A copper complex with 5 nuclei, in a field

An electron spin 1/2 has H = 500 Sᶻ + Σ A S·I (model values, MHz) with 1 × ⁶³Cu (I = 3/2, A = 50), 1 × ¹⁴N (I = 1, A = 12), 1 × ¹H (I = 1/2, A = 10) and 2 × ³¹P (I = 1/2, A = −30). Bound the lowest energy E at M = Sᶻ + Σ Iᶻ = −5/2 and −1/2.

Bounds are rounded outwards (lower ones down, upper ones up), and the pieces' minima and the coefficients in Hψ/ψ are rounded down. Gains and percentages come from the printed bounds.

A star of bonds has no sign problem, so by Perron–Frobenius each group's total spin K is maximal in the lowest state, K = (3/2, 1, 1/2, 1). Give each a piece A S·K + βSᶻ − μm, with m = Sᶻ + Kᶻ. These sum to H − μM if Σβ = 500 + 3μ, and then E ≥ μM + the sum of their minima. Their lower Breit–Rabi levels are −A/4 − μm − ½√(A²(K+½)² + 2Aβm + β²), or AK/2 ± β/2 − μm in the stretched states m = ±(K+½). With μ = 0, β = (374, 77, 49, 0) gives E ≥ −228.877 − 45.359 − 27.505 − 15.000 = −316.741 at every M.

Barta's bound is E ≥ min Hψ/ψ for any ψ > 0, with the off-diagonal elements made negative. View a group as 2K qubits with n up, and take ψ = Π zⁿ. To the diagonal energy, flip-flops add −Σ|A|z(2K − n)/2 with the electron up, and −Σ|A|n/(2z) with it down.

M = −5/2. The basis state Sᶻ = −1/2, Kᶻ = (1/2, −1, −1/2, −1) gives E ≤ −(500 + 50×1/2 − 12×1 − 10×1/2 + 30×1)/2 = −269. With μ = −25.8 the minima are:
  A = 50, β = 497.13, at m = 0: −12.5 − ½√(100² + 497.13²) ≥ −266.044
  A = 12, β = −10.16, at m = −3/2 (stretched): 6 + 5.08 − 38.7 ≥ −27.620
  A = 10, β = −19.6, at m = 0: −2.5 − ½√(10² + 19.6²) ≥ −13.502
  A = −30, β = −44.77, at m = −3/2 (stretched): −15 + 22.385 − 38.7 ≥ −31.315
So E ≥ −266.044 − 27.620 − 13.502 − 31.315 + 64.5 = −273.981. With z = (6.29, 0.261, 0.209, 0.341), Hψ/ψ is at least:
  electron up, Σn = 1: −267.157 + 182.25n₁ + 7.566n₂ + 6.045n₃ − 9.885n₄, least at (0, 0, 0, 1): −277.042
  electron down, Σn = 2: −219 − 28.975n₁ − 28.989n₂ − 28.924n₃ − 28.989n₄, least at (0, 2, 0, 0): −276.978
So E ≥ −277.042 by Barta. Diagonalizing 13 states certifies [−273.9778, −273.9777], with ⟨Kᶻ⟩ ≈ (0.49, −1.00, −0.50, −1.00).

M = −1/2. The basis state Sᶻ = −1/2, Kᶻ = (3/2, 0, −1/2, −1) gives E ≤ −(500 + 50×3/2 − 10×1/2 + 30×1)/2 = −300. With μ = −6.9 the minima are:
  A = 50, β = 399, at m = 1: −12.5 + 6.9 − ½√(100² + 39900 + 399²) ≥ −234.238
  A = 12, β = 85, at m = −1/2: −3 − 3.45 − ½√(18² − 1020 + 85²) ≥ −46.852
  A = 10, β = 11.3, at m = −1 (stretched): 2.5 − 5.65 − 6.9 ≥ −10.050
  A = −30, β = −16, at m = −3/2 (stretched): −15 + 8 − 10.35 ≥ −17.350
So E ≥ −234.238 − 46.852 − 10.050 − 17.350 + 3.45 = −305.04. With z = (6.08, 4.3, 2.09, 1), Hψ/ψ is at least:
  electron up, Σn = 3: −329.05 + 177n₁ + 31.8n₂ + 15.45n₃, least at (0, 0, 1, 2): −313.6
  electron down, Σn = 4: −219 − 29.112n₁ − 7.396n₂ − 7.393n₃, least at (3, 1, 0, 0): −313.732
So E ≥ −313.732 by Barta. Diagonalizing 30 states certifies [−303.4725, −303.4724], with ⟨Kᶻ⟩ ≈ (1.49, −0.01, −0.49, −1.00).

Each bound's distance from the upper end of E's enclosure, relative to that end's gain below the basis state. The last two bounds optimize a log ψ that is quadratic in the n's:
M | gain | pieces | Barta | quadratic, lower | quadratic, upper
−5/2 | 4.9777 | 0.066% | 62% | −273.9778 (<0.01%) | −273.9777 (<0.01%)
−1/2 | 3.4724 | 45% | 295% | −303.68 (6.0%) | −303.4721 (<0.01%)